Random springs in a harmonic simple cubic lattice: the zero-point energy

Atoms of mass 1 on an infinite simple cubic lattice move in three dimensions. A spring along the unit vector d costs ½K(d·(x_i − x_j))², with K = 4 to first neighbours (3 springs per atom) and K = 1 to second neighbours (6 springs per atom). Independently, with probability 1/2, each spring has its stiffness multiplied by 4.
Bound the quantum ground-state energy per atom, e, with ħ = 1.

Bounds and ranges, including those in percent, are rounded outwards (lower ends down, upper ends up). Gaps and other percentages come from the printed bounds.

Let ξ = 1 or 4 be the factor on a spring's stiffness, so that ξ_k = ⟨ξᵏ⟩ = 5/2, 17/2, 65/2, 257/2. With D the force-constant matrix in mass-weighted coordinates, e = ½ tr √D per atom. This is 4.9981 to 4.9992 if every ξ = 1, and 9.9962 to 9.9983 if every ξ = 4. It is jointly concave in the ξ's and, as a trace norm, jointly convex in their square roots. By Jensen's inequality, the uniform crystal with ξ = 5/2 gives e ≤ 7.905, and that with ξ = 9/4 = ⟨√ξ⟩² gives e ≥ 7.497. The latter is also the energy of two pure domains, up to rounding.

At most μ₀ = 3 modes per atom can have ω > 0. The moments μ_k = tr Dᵏ per atom are sums over closed walks on the springs. Staying on one has the weight K(1/m_i + 1/m_j), and stepping to another at the same atom ±K/m times the cosine of their angle. Using one spring j times brings a factor ξ_j:
μ₁ = 36ξ₁ = 90
μ₂ = 216ξ₂ + 324ξ₁² = 3861
μ₃ = 1584ξ₃ + 5400ξ₁ξ₂ + 2094ξ₁³ = 795795/4
μ₄ = 12384ξ₄ + 51264ξ₁ξ₃ + 20658ξ₂² + 68604ξ₁²ξ₂ + 9711ξ₁⁴ = 180368127/16

Now 2e sums ω over the modes, and μ_k sums ω²ᵏ. By Hölder's inequality, e ≤ ½√(μ₀μ₁) ≤ 8.216 and e ≥ ½√(μ₁³/μ₂) ≥ 6.870. Polynomials that are nonnegative for ω ≥ 0 and have no odd power beyond ω, summed over the modes, do better:
(ω − 4)²(ω − 8)²(ω² + 24ω + 176) = ω⁶ − 192ω⁴ + 19200ω² − 110592ω + 180224 ≥ 0, so 221184e ≤ 180224μ₀ + 19200μ₁ − 192μ₂ + μ₃, or e ≤ 7.805.
ω(ω − 5)²(ω − 8)²(209ω³ + 5434ω² + 50441ω + 175760) = 209ω⁸ − 38802ω⁶ + 2673089ω⁴ − 102084800ω² + 281216000ω ≥ 0, so 562432000e ≥ 102084800μ₁ − 2673089μ₂ + 38802μ₃ − 209μ₄, or e ≥ 7.521.

Such polynomials with n double roots need the moments up to μ_2n, and the best roots are Gauss nodes. The moments are exact, from an expansion in the fluctuations of ξ with the listed number of terms.
n | μ_2n/μ_(2n−1) | terms | e ≥ | e ≤ | gap/upper bound | seconds from n − 1 to n
2 | 56.7 | 5208 | 7.536 | 7.799 | 3.4% | 0.01
3 | 62.1 | 156084 | 7.673 | 7.758 | 1.1% | 0.4
In all, 7.673 ≤ e ≤ 7.758.

The random mixture lies 2.3% to 3.5% above two pure domains. At other probabilities, with n = 3:
probability | μ₁ | μ₂ | e ≥ | e ≤ | excess over domains
0.1 | 46.8 | 1087.56 | 5.508 | 5.609 | 0.1% to 2.1%
0.25 | 63 | 2018.25 | 6.354 | 6.458 | 1.6% to 3.4%
0.75 | 117 | 6068.25 | 8.868 | 8.935 | 1.3% to 2.2%
0.9 | 133.2 | 7567.56 | 9.532 | 9.591 | 0.3% to 1.0%